Building Bazley's bound for ¹Σ⁺, ³Σ⁺ and ³Π in two electrons on charges 3/2, 1, 1 and 1 (line, R = 2 bohr)

Two electrons move in the continuum around fixed point charges: X(1), X(2), X(3) and X(4) lie on a line in that order, with spacing R, where R = 2. In atomic units Ĥ = h₁ + h₂ + 1/r₁₂, with h = −∇²/2 − (3/2)/r_X(1) − 1/r_X(2) − 1/r_X(3) − 1/r_X(4). Energies omit the Coulomb energy among the centres, 2·1/2 + (3/2)/2 + 1/4 + (3/2)/4 + (3/2)/6 = 2.625. The point group is C∞v, of whose rotations about the z axis only multiples of 45° are used to sort the states. In each of the sectors ¹Σ⁺ (totally symmetric), ³Σ⁺ and ³Π (transforming like x), the levels are E₀ ≤ E₁ ≤ …, with each multiplet counted once. Which configurations carry the lower bound on E₀?

Bounds are rounded outwards (lower ones down, upper ones up). Gaps and percentages come from the printed numbers.

The states of h below −0.496 are counted by the eigenvalues above 1 of its Birman–Schwinger kernel. Expanding that in 1540 Sturmians, with a bound on the rest, shows that eigenvalue number 27 is at most 0.978, so there are only 26: 10×σ + 5×π + 2×δ + φ. Gaussian orbitals |i⟩ approximate those, and δ + 5×σ + 3×π more, marked °, allow for correlation. Bounds on their residuals prove h ≥ Σ eᵢ|i⟩⟨i| − 0.496(1 − P), where P projects on all 39. These are the main ones used below, with their radius about the centre of charge, their mean inverse distance from each kind of centre (which shows where they sit) and their e:

orbital | √⟨r²⟩ | ⟨1/r_X(1)⟩ | ⟨1/r_X(2)⟩ | ⟨1/r_X(3)⟩ | ⟨1/r_X(4)⟩ | e
1σ | 2.29 | 1.11 | 0.79 | 0.38 | 0.21 | −2.1556
2σ | 2.17 | 0.60 | 0.58 | 0.87 | 0.43 | −1.8870
3σ | 2.62 | 0.51 | 0.70 | 0.56 | 0.62 | −1.5617
4σ | 3.17 | 0.33 | 0.48 | 0.67 | 0.79 | −1.1861
1π | 2.6 | 0.38 | 0.49 | 0.40 | 0.26 | −1.1677
2π | 3.4 | 0.35 | 0.35 | 0.38 | 0.32 | −0.9479
5σ | 3.6 | 0.34 | 0.39 | 0.32 | 0.22 | −0.9458
6σ | 4.5 | 0.39 | 0.29 | 0.26 | 0.24 | −0.7960
3π | 4.3 | 0.28 | 0.31 | 0.30 | 0.29 | −0.7149
4π | 4.8 | 0.24 | 0.26 | 0.25 | 0.21 | −0.6418
11σ° | 4.3 | 0.81 | 0.42 | 0.31 | 0.34 | −0.4214

Without repulsion a configuration has its bare energy, the sum of its e. A state with an electron outside P is only known to lie above −2.1556 − 0.496 = −2.6516, a ceiling on every bound from these orbitals. Bazley's projection restores part of the repulsion: by Cauchy–Schwarz, 1/r₁₂ is at least the operator that is (Q r₁₂ Q)⁻¹ on a set Q of configurations and 0 elsewhere, so that replacement lowers every level. A bound is set either by an eigenvalue of the matrix inside Q or by something left outside. Q starts from the lowest configuration. Each later step adds the lowest one outside if that holds the bound down, and otherwise the one that gains most at that step. The first few give a certificate: with their bare energies D on a diagonal and a rounded matrix M ≥ Q r₁₂ Q, completing squares in D + M⁻¹ − x leaves as many negative ones as there are eigenvalues below x. That is done with the exact M⁻¹ and shown rounded, without terms under 0.0005, and rounding M and x can leave it a little below the table's row for the same configurations. The conclusions use each table's last row, and not these short certificates.

¹Σ⁺ has 15·16/2 (σ⊗σ) + 8·9/2 (π⊗π) + 3·4/2 (δ⊗δ) + 1·2/2 (φ⊗φ) = 163 configurations. From above, 256 correlated Gaussians give −3.7841, which leaves 0.5271 to recover from bare (1σ)².

added to Q | its bare energy | bound set by | E₀ ≥ | recovered
(1σ)² | −2.1556 − 2.1556 = −4.3112 | 1σ 2σ | −4.0426 | 51.0%
1σ 2σ | −2.1556 − 1.8870 = −4.0426 | Q's matrix | −3.8205 | 93.1%
1σ 5σ | −2.1556 − 0.9458 = −3.1014 | Q's matrix | −3.8166 | 93.8%
1σ 3σ | −2.1556 − 1.5617 = −3.7173 | Q's matrix | −3.8132 | 94.5%
(2σ)² | −1.8870 − 1.8870 = −3.7740 | Q's matrix | −3.8109 | 94.9%
2σ 3σ | −1.8870 − 1.5617 = −3.4487 | Q's matrix | −3.8092 | 95.2%
(1π)² | −1.1677 − 1.1677 = −2.3354 | Q's matrix | −3.8076 | 95.5%
all 163 |  | Q's matrix | −3.7954 | 97.9%

For the first three, with x = −3.818:

rows of M | rows of M⁻¹, to four decimals | diagonal of D + M⁻¹ − x
1.911  −0.509  −0.313 | 0.5614  0.1147  0.0464 | 0.0682
−0.509  2.470  0.052 | 0.1147  0.4284  0.0037 | 0.2038
−0.313  0.052  3.659 | 0.0464  0.0037  0.2772 | 0.9938

The quadratic form is about 0.994(v₃ + 0.047v₁ + 0.004v₂)² + 0.204(v₂ + 0.562v₁)² + 0.0017v₁². Outside Q nothing is below (2σ)² at −3.7740, so E₀ ≥ −3.818, against the table's −3.8166.

³Σ⁺ has 15·14/2 (σ⊗σ) + 8·7/2 (π⊗π) + 3·2/2 (δ⊗δ) = 136 configurations. From above, 256 correlated Gaussians give −3.7313, which leaves 0.3113 to recover from bare 1σ 2σ.

added to Q | its bare energy | bound set by | E₀ ≥ | recovered
1σ 2σ | −2.1556 − 1.8870 = −4.0426 | Q's matrix | −3.7529 | 93.1%
2σ 3σ | −1.8870 − 1.5617 = −3.4487 | Q's matrix | −3.7455 | 95.4%
2σ 4σ | −1.8870 − 1.1861 = −3.0731 | Q's matrix | −3.7441 | 95.9%
1σ 3σ | −2.1556 − 1.5617 = −3.7173 | Q's matrix | −3.7432 | 96.2%
1σ 4σ | −2.1556 − 1.1861 = −3.3417 | Q's matrix | −3.7426 | 96.4%
1σ 6σ | −2.1556 − 0.7960 = −2.9516 | Q's matrix | −3.7420 | 96.6%
1σ 11σ° | −2.1556 − 0.4214 = −2.5770 | Q's matrix | −3.7415 | 96.7%
all 136 |  | Q's matrix | −3.7373 | 98.1%

For the first three, with x = −3.746:

rows of M | rows of M⁻¹, to four decimals | diagonal of D + M⁻¹ − x
3.46  −0.78  −0.25 | 0.3061  0.0669  0.0270 | 0.0095
−0.78  3.66  −0.23 | 0.0669  0.2890  0.0244 | 0.5863
−0.25  −0.23  3.41 | 0.0270  0.0244  0.2969 | 0.9698

The quadratic form is about 0.970(v₃ + 0.028v₁ + 0.025v₂)² + 0.586(v₂ + 0.113v₁)² + 0.0012v₁². Outside Q nothing is below 1σ 3σ at −3.7173, so E₀ ≥ −3.746, against the table's −3.7441.

³Π has 15·8 (σ⊗π) + 8·3 (π⊗δ) + 3·1 (δ⊗φ) = 147 configurations. From above, 256 correlated Gaussians give −2.9889, which leaves 0.3344 to recover from bare 1σ 1π.

added to Q | its bare energy | bound set by | E₀ ≥ | recovered
1σ 1π | −2.1556 − 1.1677 = −3.3233 | 1σ 2π | −3.1035 | 65.7%
1σ 2π | −2.1556 − 0.9479 = −3.1035 | 2σ 1π | −3.0547 | 80.3%
2σ 1π | −1.8870 − 1.1677 = −3.0547 | Q's matrix | −3.0099 | 93.7%
2σ 2π | −1.8870 − 0.9479 = −2.8349 | Q's matrix | −3.0075 | 94.4%
1π 5σ | −1.1677 − 0.9458 = −2.1135 | Q's matrix | −3.0053 | 95.1%
1σ 3π | −2.1556 − 0.7149 = −2.8705 | Q's matrix | −3.0035 | 95.6%
1σ 4π | −2.1556 − 0.6418 = −2.7974 | Q's matrix | −3.0023 | 96.0%
all 147 |  | Q's matrix | −2.9938 | 98.5%

For the first four, with x = −3.01:

rows of M | rows of M⁻¹, to four decimals | diagonal of D + M⁻¹ − x
3.16  −0.59  0.08  −0.47 | 0.3312  0.0480  −0.0041  0.0381 | 0.0179
−0.59  3.83  −0.37  0.26 | 0.0480  0.2723  0.0301  −0.0137 | 0.1788
0.08  −0.37  3.28  0.12 | −0.0041  0.0301  0.3088  −0.0124 | 0.2641
−0.47  0.26  0.12  3.77 | 0.0381  −0.0137  −0.0124  0.2713 | 0.4464

The quadratic form is about 0.446(v₄ + 0.085v₁ − 0.031v₂ − 0.028v₃)² + 0.264(v₃ − 0.011v₁ + 0.112v₂)² + 0.175(v₂ + 0.283v₁)² + 0.0006v₁². Outside Q nothing is below 1σ 3π at −2.8705, so E₀ ≥ −3.01, against the table's −3.0075.

Taking out of the full Q every configuration with an orbital of one symmetry lowers the bounds by:

orbitals | ¹Σ⁺ | ³Σ⁺ | ³Π
σ | 0.5158 (to bare (1σ)²) | 0.3053 (to bare 1σ 2σ) | 0.3295 (to bare 1σ 1π)
π | 0.0051 | 0.0010 | 0.3295 (to bare 1σ 1π)
δ | 0.0001 | under 0.0001 | 0.0020
φ | under 0.0001 | unused | 0.0001

The full bounds took 46 s. In the vector that attains each (uncertified), the slack comes from the projected repulsion and from replacing h by e. Those two parts reach from the unrounded bound up to that vector's own true energy, and so need not add up to the gap to the Gaussians' upper bound. That gap is also given relative to the ionization energy (the ion's ground energy, from a separate trial function, less this level's upper bound: −2.153 + 3.784 = 1.631 for ¹Σ⁺, −2.153 + 3.731 = 1.578 for ³Σ⁺, −2.153 + 2.988 = 0.835 for ³Π).

sector | leading weights | true − projected repulsion | ⟨h₁ + h₂⟩ − bare | gap
¹Σ⁺ | (1σ)² 0.630, 1σ 2σ 0.253, (2σ)² 0.068 | 0.3861 − 0.3775 = 0.0086 | 0.0051 | 0.0113 (0.69%)
³Σ⁺ | 1σ 2σ 0.947, 1σ 3σ 0.035, 2σ 3σ 0.014 | 0.2836 − 0.2824 = 0.0012 | 0.0051 | 0.0060 (0.38%)
³Π | 1σ 1π 0.874, 1σ 2π 0.090, 1σ 3π 0.011 | 0.2932 − 0.2912 = 0.0020 | 0.0036 | 0.0049 (0.59%)